H₅⁴⁺ as an irregular planar cluster: a lower bound from the local energy, built term by term

An electron moves around these fixed nuclei, with positions (x, y, z) in bohr:
  1: charge 1 at (−1.3, −0.1, 0)
  2: charge 1 at (−0.3, −0.8, 0)
  3: charge 1 at (−0.3, 0.9, 0)
  4: charge 1 at (0.7, 0.6, 0)
  5: charge 1 at (1.1, −0.5, 0)
E is the ground-state energy. In atomic units, without the constant repulsion between the nuclei, H = −∇²/2 + V, where V is the sum over the nuclei of −(charge)/(distance from the nucleus). Write Δ for ∇².
A variational calculation with many Gaussians gives E ≈ −3.5279 (computed). The task is to prove a lower bound without a basis set.

Terms that are alike share a coefficient, and are written as sums:
  Σ is over all the nuclei
  Σ_A is over nucleus 1
  Σ_B is over nucleus 2
  Σ_C is over nucleus 3
  Σ_D is over nucleus 4
  Σ_F is over nucleus 5
  Σ_K is over the pair (3, 4), 1.0 apart
  Σ_L is over the pair (4, 5), 1.2 apart
  Σ_M is over the pair (1, 2), 1.2 apart
  Σ_N is over the pair (1, 3), 1.4 apart
  Σ_O is over the pair (2, 5), 1.4 apart
  Σ_P is over the pair (2, 3), 1.7 apart
Inside a sum, a is the electron's distance from the first nucleus and b from the second. So |∇a| = 1 and Δa = 2/a, and c = ∇a·∇b is the cosine of the angle between the directions to the two nuclei. Also r² = x² + y² + z².

The local energy of φ = exp(−S) is
  W = Hφ/φ = V + ΔS/2 − |∇S|²/2.
For any state ψ, integration by parts gives ⟨ψ|H − W|ψ⟩ = ∫|∇ψ − ψ∇φ/φ|²/2 ≥ 0, so E ≥ inf W (Barta's inequality). Here S must be finite inside the region. It may have cusps, but no kink across a surface, which would add a delta function to W. W is concave in the coefficients of S, so optimizing them is a convex problem with one constraint for each configuration, and only a few constraints are active. Adding a multiple of f to S changes W at the rate Δf/2 − ∇S·∇f. It can raise the best bound by at most its coefficient times the sum of these rates, weighted by the active constraints' Lagrange multipliers. Limits are for ε → 0⁺. Where W diverges, the constraint is that its leading coefficient is not negative, and the rates are those of that coefficient. The rates use the printed coefficients. Multipliers and optimized values are only computed. The multipliers add up to 1, apart from those where W diverges, and negligible ones are left out. “Proved” means that W ≥ the bound was verified for all configurations by interval arithmetic on boxes, with 1/r as a coordinate far away, and with each pole bounded through its coefficient. Proved bounds are rounded down, and the gaps and their percentages come from the bounds and E as printed.

Start with S = α Σ_A(a) + β Σ_B(a) + γ Σ_C(a) + δ Σ_D(a) + η Σ_F(a), a product of orbitals on all the nuclei. W's poles at the nuclei must not be negative, so α ≥ 1, β ≥ 1, γ ≥ 1, δ ≥ 1 and η ≥ 1. But far away all the ∇a are parallel, so |∇S|² tends to at least 25, and the best bound is only −25/2. S needs each cusp only near its own nucleus.

Each new term comes from a scan of simple ones, with additive constants sized from the variational calculation. Every candidate in turn is added, with all the coefficients roughly optimized, and one is picked by how close its bound comes to the computed E, with a penalty for a long formula. The other candidates shown are sampled afterwards, favouring those that gain, but leaving out any that beat it or nearly tie. Pairs of the candidates shown are tried too, though some may be skipped. A pair is kept only if it looks clearly better than those tried that include the term picked and have no tiny coefficient. The search also tries dropping a term that it added earlier, or changing any additive constant in it. These tries are reported only when they are adopted.

Round 1. About 380 candidates are tried for a term ζf, including these:
  f = ln(Σ(exp(−1.2a))), for which, with m for the sum, ∇m = Σ((−1.2 exp(−1.2a))∇a), Δm = Σ((1.44 − 2.4/a) exp(−1.2a)) and Δf = Δm/m − |∇m|²/m².
  f = Σ_N(1/(3 + ab)), Δf = Σ_N(−2a/(b(3 + ab)²) − 2b/(a(3 + ab)²) − 2c/(3 + ab)² + 2a²/(3 + ab)³ + 2b²/(3 + ab)³ + 4abc/(3 + ab)³).
  f = Σ_P(1/(3 + ab)), Δf = Σ_P(−2a/(b(3 + ab)²) − 2b/(a(3 + ab)²) − 2c/(3 + ab)² + 2a²/(3 + ab)³ + 2b²/(3 + ab)³ + 4abc/(3 + ab)³).
  f = Σ_O(ln(3 + (a − b)²)), Δf = Σ_O(4(a − b)/(a(3 + (a − b)²)) − 4(a − b)/(b(3 + (a − b)²)) + 4(1 − c)/(3 + (a − b)²) + 8(a − b)²(c − 1)/(3 + (a − b)²)²).
  f = z²/√(3 + r²), Δf = −7z²/((3 + r²)√(3 + r²)) + 3r²z²/((3 + r²)²√(3 + r²)) + 2/√(3 + r²).
  f = Σ_P(1/(a² + b²)), Δf = Σ_P(−12/(a² + b²)² + 8a²/(a² + b²)³ + 8b²/(a² + b²)³ + 16abc/(a² + b²)³).
  f = Σ_M((a − b)²), Δf = Σ_M(12 − 4a/b − 4b/a − 4c).
With all the coefficients optimized again:
  f | best ζ | bound
  ln(Σ(exp(−1.2a))) | −1.2 | −3.63
  Σ_N(1/(3 + ab)) | −9.5 | −8.11
  Σ_P(1/(3 + ab)) | −17 | −4.87
  Σ_O(ln(3 + (a − b)²)) | −1.2 | −7.35
  z²/√(3 + r²) | no gain (meaning under about 1% of what is left to gain)
  Σ_P(1/(a² + b²)) | no gain
  Σ_M((a − b)²) | −0.25 | −8.06
Keep ln(Σ(exp(−1.2a))), so that S = α Σ_A(a) + β Σ_B(a) + γ Σ_C(a) + δ Σ_D(a) + η Σ_F(a) + ζ ln(Σ(exp(−1.2a))).
With ζ = −1.26, η = 0.05, δ = 0.21, γ = 0.17, β = 0.196 and α = 0.033, E ≥ −3.635 is proved, which leaves a gap of 0.11 to the computed E.
At the optimum, the active constraints are:
  (1) (0.02, 0.19, 0.56), 0.96 from nucleus 3: multiplier 0.578
  (2) (1.07, 0.66, 0), 0.37 from nucleus 4: multiplier 0.16
  (3) (−0.65, −1.07, 0), 0.44 from nucleus 2: multiplier 0.14
  (4) (−0.57, 1.1, 0), 0.34 from nucleus 3: multiplier 0.1
  (5) (1.21, −0.57, 0), 0.13 from nucleus 5: multiplier 0.02
  (6) (−1.43, −0.14, 0), 0.14 from nucleus 1: multiplier 0.002

Round 2. About 290 candidates are tried for a term κf, including these:
  f = ln(Σ(1/(2 + a))), for which, with m for the sum, ∇m = Σ((−1/(2 + a)²)∇a), Δm = Σ(2/(2 + a)³ − 2/(a(2 + a)²)) and Δf = Δm/m − |∇m|²/m².
  f = xy/(3 + r²)², Δf = 24r²xy/(3 + r²)⁴ − 28xy/(3 + r²)³.
  f = Σ_B(ln(1 + a)), Δf = Σ_B(2/(a(1 + a)) − 1/(1 + a)²).
  f = (x³ − 3xy²)/(3 + r²)³, Δf = −54x³/(3 + r²)⁴ + 162xy²/(3 + r²)⁴ + 48r²x³/(3 + r²)⁵ − 144r²xy²/(3 + r²)⁵.
  f = Σ_F(a²/(3 + a)), Δf = Σ_F(6/(3 + a) − 6a/(3 + a)² + 2a²/(3 + a)³).
  f = √(3 + r²), Δf = 3/√(3 + r²) − r²/((3 + r²)√(3 + r²)).
With all the coefficients optimized again:
  f | rates at (1), (2), (3), (4), (5), (6) | weighted sum | best κ | bound
  ln(Σ(1/(2 + a))) | −0.018, 0.095, 0.14, 0.071, −0.55, −0.50 | 0.019 | 1.5 | −3.601
  xy/(3 + r²)² | 0.00058, −0.095, −0.11, 0.11, 0.092, −0.029 | −0.017 | −0.28 | −3.629
  Σ_B(ln(1 + a)) | 0.078, −0.44, 0.13, −0.41, −0.41, −0.41 | −0.057 | −0.23 | −3.625
  (x³ − 3xy²)/(3 + r²)³ | 0.000064, −0.0042, −0.11, −0.12, −0.013, 0.088 | −0.028 | −0.40 | −3.626
  Σ_F(a²/(3 + a)) | 0.23, 0.22, −0.47, −0.91, 0.76, −1.0 | 0.025 | no gain
  √(3 + r²) | 0.46, −0.44, −0.44, −0.43, −0.60, −0.69 | 0.078 | 0.74 | −3.609
Keep ln(Σ(1/(2 + a))), so that S = α Σ_A(a) + β Σ_B(a) + γ Σ_C(a) + δ Σ_D(a) + η Σ_F(a) + ζ ln(Σ(exp(−1.2a))) + κ ln(Σ(1/(2 + a))).
With κ = 1.54, ζ = −1.46, η = 0.13, δ = 0.25, γ = 0.21, β = 0.224 and α = 0.113, E ≥ −3.604 is proved, which leaves a gap of 0.076.
At the optimum, the active constraints are:
  (1) (−0.03, 0.18, 0.56), 0.95 from nucleus 3: multiplier 0.6
  (2) (1.06, 0.67, 0), 0.37 from nucleus 4: multiplier 0.16
  (3) (−0.72, −1.02, 0), 0.47 from nucleus 2: multiplier 0.16
  (4) (−0.47, 1.08, 0), 0.25 from nucleus 3: multiplier 0.06
  (5) (−1/ε, −0.1/ε, 0.1/ε), far away: multiplier 0.02
  (6) (1.1 + ε, −0.5, 0), on nucleus 5: εW → η − 0.763ζ − 0.158κ − 1 (to three digits), multiplier 0.15

Round 3. About 290 candidates are tried for a term νf, including these:
  f = Σ_O((a − b)³), Δf = Σ_O(−6a²/b + 30a + 6b²/a − 30b − 12ac + 12bc).
  f = ln(0.3 + r²), Δf = 6/(0.3 + r²) − 4r²/(0.3 + r²)².
  f = ln(3 + r²), Δf = 6/(3 + r²) − 4r²/(3 + r²)².
  f = ln(Σ_A(exp(−2a)) + Σ_B(exp(−2a)) + Σ_C(exp(−2a)) + Σ_D(exp(−2a)) + 1.5 Σ_F(exp(−2a))).
With all the coefficients optimized again:
  f | rates at (1), (2), (3), (4), (5), (6) | weighted sum | best ν | bound
  Σ_O((a − b)³) | −0.93, −1.4, 8.3, −0.36, 0, −6.2 | −0.41 | no gain
  ln(0.3 + r²) | 1.08, −1.73, −1.65, −1.76, 0, 0 | 0.0016 | no gain
  ln(3 + r²) | 0.47, −0.49, −0.46, −0.45, 0, 0 | 0.10 | 0.25 | −3.587
  ln(Σ_A(exp(−2a)) + Σ_B(exp(−2a)) + Σ_C(exp(−2a)) + Σ_D(exp(−2a)) + 1.5 Σ_F(exp(−2a))) | 0.80, −0.50, 0.15, −2.8, 5.4, −1.8 | 0.094 | 0.17 | −3.593
Keep ln(3 + r²), so that S = α Σ_A(a) + β Σ_B(a) + γ Σ_C(a) + δ Σ_D(a) + η Σ_F(a) + ζ ln(Σ(exp(−1.2a))) + κ ln(Σ(1/(2 + a))) + ν ln(3 + r²).
With ν = 0.26, κ = 2, ζ = −1.63, η = 0.1, δ = 0.2, γ = 0.15, β = 0.16 and α = 0.095, E ≥ −3.589 is proved, which leaves a gap of 0.061.

Round 4. About 280 candidates are tried for a term τf, including these:
  f = ln(Σ_A(exp(−2a)) + Σ_B(exp(−2a)) + Σ_C(exp(−2a)) + 0.5 Σ_D(exp(−2a)) + Σ_F(exp(−2a))).
  f = Σ_P(1/(a² + b²)).
  f = Σ_B(√(1 + a²)), Δf = Σ_B(3/√(1 + a²) − a²/((1 + a²)√(1 + a²))).
  f = Σ_K((a − b)⁴), Δf = Σ_K(8(a − b)³/a − 8(a − b)³/b + 24(1 − c)(a − b)²).
  f = ln(Σ_A(exp(−2a)) + Σ_B(exp(−2a)) + Σ_C(exp(−2a)) + Σ_D(exp(−2a)) + 1.5 Σ_F(exp(−2a))).
  f = Σ_K(ab/(a + b)), Δf = Σ_K(2a/(b(a + b)) + 2b/(a(a + b)) + 2c/(a + b) − 2a(2 + c)/(a + b)² − 2b(2 + c)/(a + b)² + 4ab(1 + c)/(a + b)³).
  f = Σ_N(1/(a² + b²)), Δf = Σ_N(−12/(a² + b²)² + 8a²/(a² + b²)³ + 8b²/(a² + b²)³ + 16abc/(a² + b²)³).
With all the coefficients optimized again:
  f | best τ | bound
  ln(Σ_A(exp(−2a)) + Σ_B(exp(−2a)) + Σ_C(exp(−2a)) + 0.5 Σ_D(exp(−2a)) + Σ_F(exp(−2a))) | 0.091 | −3.574
  Σ_P(1/(a² + b²)) | no gain
  Σ_B(√(1 + a²)) | 0.052 | −3.586
  Σ_K((a − b)⁴) | −0.0036 | −3.579
  ln(Σ_A(exp(−2a)) + Σ_B(exp(−2a)) + Σ_C(exp(−2a)) + Σ_D(exp(−2a)) + 1.5 Σ_F(exp(−2a))) | 0.12 | −3.573
  Σ_K(ab/(a + b)) | 0.020 | −3.584
  Σ_N(1/(a² + b²)) | no gain
Keep ln(Σ_A(exp(−2a)) + Σ_B(exp(−2a)) + Σ_C(exp(−2a)) + Σ_D(exp(−2a)) + 1.5 Σ_F(exp(−2a))), so that S = α Σ_A(a) + β Σ_B(a) + γ Σ_C(a) + δ Σ_D(a) + η Σ_F(a) + ζ ln(Σ(exp(−1.2a))) + κ ln(Σ(1/(2 + a))) + ν ln(3 + r²) + τ ln(Σ_A(exp(−2a)) + Σ_B(exp(−2a)) + Σ_C(exp(−2a)) + Σ_D(exp(−2a)) + 1.5 Σ_F(exp(−2a))).
With τ = 0.1, ν = 0.3, κ = 2.1, ζ = −1.893, η = 0.077, δ = 0.168, γ = 0.14, β = 0.142 and α = 0.06, E ≥ −3.576 is proved, which leaves a gap of 0.048.

Round 5. About 280 candidates are tried for a term ξf, including these:
  f = Σ_K(a/(a + b)), Δf = Σ_K(2/(a(a + b)) − 2(2 + c)/(a + b)² − 2a/(b(a + b)²) + 4a(1 + c)/(a + b)³).
  f = x²y²/(3 + r²)², Δf = 2x²/(3 + r²)² + 2y²/(3 + r²)² − 44x²y²/(3 + r²)³ + 24r²x²y²/(3 + r²)⁴.
  f = ln(2 Σ_A(exp(−2a)) + Σ_B(exp(−2a)) + Σ_C(exp(−2a)) + Σ_D(exp(−2a)) + Σ_F(exp(−2a))).
  f = Σ_L(1/(3 + ab)), Δf = Σ_L(−2a/(b(3 + ab)²) − 2b/(a(3 + ab)²) − 2c/(3 + ab)² + 2a²/(3 + ab)³ + 2b²/(3 + ab)³ + 4abc/(3 + ab)³).
  f = Σ_L(ab/(a + b)), Δf = Σ_L(2a/(b(a + b)) + 2b/(a(a + b)) + 2c/(a + b) − 2a(2 + c)/(a + b)² − 2b(2 + c)/(a + b)² + 4ab(1 + c)/(a + b)³).
With all the coefficients optimized again:
  f | best ξ | bound
  Σ_K(a/(a + b)) | no gain
  x²y²/(3 + r²)² | −0.22 | −3.570
  ln(2 Σ_A(exp(−2a)) + Σ_B(exp(−2a)) + Σ_C(exp(−2a)) + Σ_D(exp(−2a)) + Σ_F(exp(−2a))) | 0.056 | −3.565
  Σ_L(1/(3 + ab)) | 0.18 | −3.571
  Σ_L(ab/(a + b)) | −0.012 | −3.572
Keep ln(2 Σ_A(exp(−2a)) + Σ_B(exp(−2a)) + Σ_C(exp(−2a)) + Σ_D(exp(−2a)) + Σ_F(exp(−2a))), so that S = α Σ_A(a) + β Σ_B(a) + γ Σ_C(a) + δ Σ_D(a) + η Σ_F(a) + ζ ln(Σ(exp(−1.2a))) + κ ln(Σ(1/(2 + a))) + ν ln(3 + r²) + τ ln(Σ_A(exp(−2a)) + Σ_B(exp(−2a)) + Σ_C(exp(−2a)) + Σ_D(exp(−2a)) + 1.5 Σ_F(exp(−2a))) + ξ ln(2 Σ_A(exp(−2a)) + Σ_B(exp(−2a)) + Σ_C(exp(−2a)) + Σ_D(exp(−2a)) + Σ_F(exp(−2a))).
With ξ = 0.06, τ = 0.1, ν = 0.3, κ = 2.1, ζ = −2.034, η = 0.06, δ = 0.167, γ = 0.131, β = 0.128 and α = 0.05, E ≥ −3.568 is proved, which leaves a gap of 0.040.

So far, S = 0.05 Σ_A(a) + 0.128 Σ_B(a) + 0.131 Σ_C(a) + 0.167 Σ_D(a) + 0.06 Σ_F(a) − 2.034 ln(Σ(exp(−1.2a))) + 2.1 ln(Σ(1/(2 + a))) + 0.3 ln(3 + r²) + 0.1 ln(Σ_A(exp(−2a)) + Σ_B(exp(−2a)) + Σ_C(exp(−2a)) + Σ_D(exp(−2a)) + 1.5 Σ_F(exp(−2a))) + 0.06 ln(2 Σ_A(exp(−2a)) + Σ_B(exp(−2a)) + Σ_C(exp(−2a)) + Σ_D(exp(−2a)) + Σ_F(exp(−2a)))
gives E ≥ −3.568. The gap is 1.1% of the binding energy, −E.

The search went further. Those steps are left out, as each gained little or was not proved, but they did lead to a better bound. The best one proved is E ≥ −3.564, which leaves a gap of 0.036, and comes from
  S = 0.052 Σ_A(a) + 0.11 Σ_B(a) + 0.117 Σ_C(a) + 0.153 Σ_D(a) + 0.05 Σ_F(a) − 2.07 ln(Σ(exp(−1.2a))) + 2.28 ln(Σ(1/(2 + a))) + 0.36 ln(3 + r²) + 0.08 ln(Σ_A(exp(−2a)) + Σ_B(exp(−2a)) + Σ_C(exp(−2a)) + Σ_D(exp(−2a)) + 1.5 Σ_F(exp(−2a))) + 0.07 ln(2 Σ_A(exp(−2a)) + Σ_B(exp(−2a)) + Σ_C(exp(−2a)) + Σ_D(exp(−2a)) + Σ_F(exp(−2a))) + 0.024y²/(1 + r²).